The best shape of cluster for the Hubbard model on the square-kagome lattice at n = 1

Spin-½ electrons move on an infinite two-dimensional lattice with sites A, B, C, D, E and F in each cell. Each cell's bonds, with the far end's cell offset in brackets, are of two types:
  α: A–B, A–C, B–D, C–D
  β: A–E, A–F, B–E, C–F, E–C(1,0), E–D(1,0), F–B(0,1), F–D(0,1)
Each site has four bonds.

  H = −Σ_bonds t T_ij + Σ_sites U d_i,

with T_ij = Σ_σ (c†_iσ c_jσ + h.c.), n_i = n_i↑ + n_i↓ and d_i = n_i↑ n_i↓. Here t = 1 and U = 2. There is n = 1 electron per site, and e is the ground-state energy per site.

Which of these clusters of five sites gives the highest lower bound on e? Sites are named by position, so B10 is site B of cell (1,0).
  (a) A00 E00 A10 C10 E10
  (b) A00 B00 F00 A01 B01
  (c) A00 B00 E00 A10 C10
  (d) A00 B00 E00 F00 B01
  (e) A00 B00 E00 F00 C10
  (f) A00 B00 C00 E00 C10
  (g) A00 B00 E00 C10 D10
  (h) A00 B00 C00 E00 F00
  (i) A00 B00 C00 D00 E00

Bounds are rounded outwards (lower ones down, upper ones up). Gaps come from the printed numbers.

Averaging a ground state over the lattice's symmetries keeps its energy and gives equivalent terms equal means. The equivalent sites are A ~ B ~ C ~ D and E ~ F. So if a cluster operator h has the same total coefficient, for each type of term, as one cell of H − μ Σ n_i, then 6e − 6μ = ⟨h⟩, which is at least the lowest level λ of h over all sectors of particle number and Sᶻ. Each bound has its own best μ, and a cluster's means refer to a mixture of the lowest states of h with the right density. A cell has four α bonds and eight β bonds, so with the sites numbered as listed, equal weights are:
cluster | bonds | shape | weight of a bond (α, β) | of a site (A, E)
(a) | α 34, β 12 24 35 | path | 4, 8/3 | 4/3, 1
(b) | α 12 45, β 13 35 | path | 2, 4 | 1, 2
(c) | α 12 45, β 13 23 35 | triangle, two dangling sites | 2, 8/3 | 1, 2
(d) | α 12, β 13 14 23 45 | triangle, two dangling sites | 4, 2 | 4/3, 1
(e) | α 12, β 13 14 23 35 | triangle, two dangling sites | 4, 2 | 4/3, 1
(f) | α 12 13, β 14 24 45 | triangle, two dangling sites | 2, 8/3 | 1, 2
(g) | α 12 45, β 13 23 34 35 | two triangles | 2, 2 | 1, 2
(h) | α 12 13, β 14 15 24 35 | two triangles | 2, 2 | 4/3, 1
(i) | α 12 13 24 34, β 15 25 | triangle, 4-ring | 1, 4 | 1, 2

Upper bounds come from trial states. Uncorrelated sites, filled at random so as to minimize just the on-site terms, have energy 0. A Hartree–Fock state with no appreciable local spins and about equal densities on equivalent sites gives e ≤ −1.2673. Separate strips holding 11/12 of the bonds, in matrix-product states of bond dimension 120, give e ≤ −1.2152. A gap is the distance from a lower bound to −1.2673, relative to the energy 1.2673 gained over the uncorrelated sites.

Each bound is at its best μ. N lists the particle numbers in one optimal mixture, with uncertified probabilities.
cluster | equal weights | optimized weights | gap | N | seconds
(a) | −2.2918 | −2.2039 | 74% | 4 (0.103), 5 (0.794), 6 (0.103) | 0.2
(b) | −2.2375 | −2.2041 | 74% | 4 (0.10), 5 (0.80), 6 (0.10) | 0.1
(c) | −1.8446 | −1.5885 | 25% | 4 (0.13), 5 (0.87) | 0.3
(d) | −1.9559 | −1.5890 | 25% | 4 (0.106), 5 (0.705), 6 (0.189) | 0.4
(e) | −1.9795 | −1.5875 | 25% | 4 (0.08), 5 (0.77), 6 (0.15) | 0.3
(f) | −1.8661 | −1.5828 | 25% | 5 (0.99), 6 (0.01) | 0.3
(g) | −1.5579 | −1.5579 | 23% | 5 (0.99), 6 (0.01) | <0.1
(h) | −1.5935 | −1.5557 | 23% | 4 (0.223), 5 (0.552), 6 (0.225) | 0.1
(i) | −1.9609 | −1.5940 | 26% | 5 (0.76), 6 (0.24) | 0.2

Cluster (h) is best after optimization, while with equal weights (g) is best. Reweighting helps (e) most, by 0.3920.

The weights of (b), at μ = 1, round to
  h = −4(T_12 + T_45)/2 − 8(T_13 + T_35)/2 + 8.24(d_1 + d_5)/2 − 0.24(d_2 + d_4)/2 + 4 d_3 − 4.12(n_1 + n_5)/2 + 0.12(n_2 + n_4)/2 − 2 n_3.
With 0, 1, 2, … electrons the lowest levels are about 0.00, −7.94, −14.73, −17.29, −19.225, −19.224, −19.225, −17.29, −14.73, −7.94, 0.00. The proved minimum gives e ≥ [−19.2246 + 1 × 6]/6 = −2.2041.

For (h), at μ = 2.74, h is the sum over rows of the coefficient times the average of the operators.
operators | equal share | mean at equal shares (uncertified) | optimized coefficient, rounded
T_ij on β bonds, total −8:
  T_14, T_15 | 1/2 | 1.08 | −4.13
  T_24, T_35 | 1/2 | 1.09 | −3.87
d_i on A, B, C and D, total 8:
  d_1 | 1/3 | 0.16 | 5.27
  d_2, d_3 | 2/3 | 0.24 | 2.73
n_i on A, B, C and D, total −10.96:
  n_1 | 1/3 | 0.85 | −6.2
  n_2, n_3 | 2/3 | 1.11 | −4.76
The terms that leave no choice add −4(T_12 + T_13)/2 + 4(d_4 + d_5)/2 − 5.48(n_4 + n_5)/2.
The levels are about 0.00, −9.50, −17.56, −21.86, −25.767, −25.774, −25.781, −25.30, −24.26, −23.20, −20.88. The proved minimum gives e ≥ [−25.7815 + 2.74 × 6]/6 ≥ −1.5570. A separate certificate, not shown, has less rounded coefficients, and its own minimum over all particle numbers gives −1.5557. Equal weights let ⟨n_2⟩ exceed ⟨n_1⟩ by 0.26, and the optimum brings both to about 1.00.

The gap 0.2884 of (h) splits among the terms of H by the difference of their uncertified means:
term | coefficient per site | mean in the bound | in the best trial state | part of the gap
T_ij on α bonds | −2/3 | 0.9625 | 0.8160 | 0.098
T_ij on β bonds | −4/3 | 0.9909 | 0.9186 | 0.096
d_i on A, B, C and D | 4/3 | 0.2060 | 0.2697 | 0.085
d_i on E and F | 2/3 | 0.1987 | 0.2129 | 0.009

Two shapes can share H, each adding its own λ. Pairing (h) with (g) gives −1.5515, and pairing it with (a), (b), (c), (d), (e), (f) or (i) gains nothing at this precision.

Result: −1.5515 ≤ e ≤ −1.2673, a gap of 22%. The lower bound comes from pairing (h) with (g), by a separate certificate that is not shown.

With U tripled, the optimized bounds become (a) −1.4947, (b) −1.4964, (c) −1.0074, (d) −1.0030, (e) −0.9954, (f) −0.9648, (g) −0.9366, (h) −0.9129 and (i) −1.0282, so the lead is unchanged.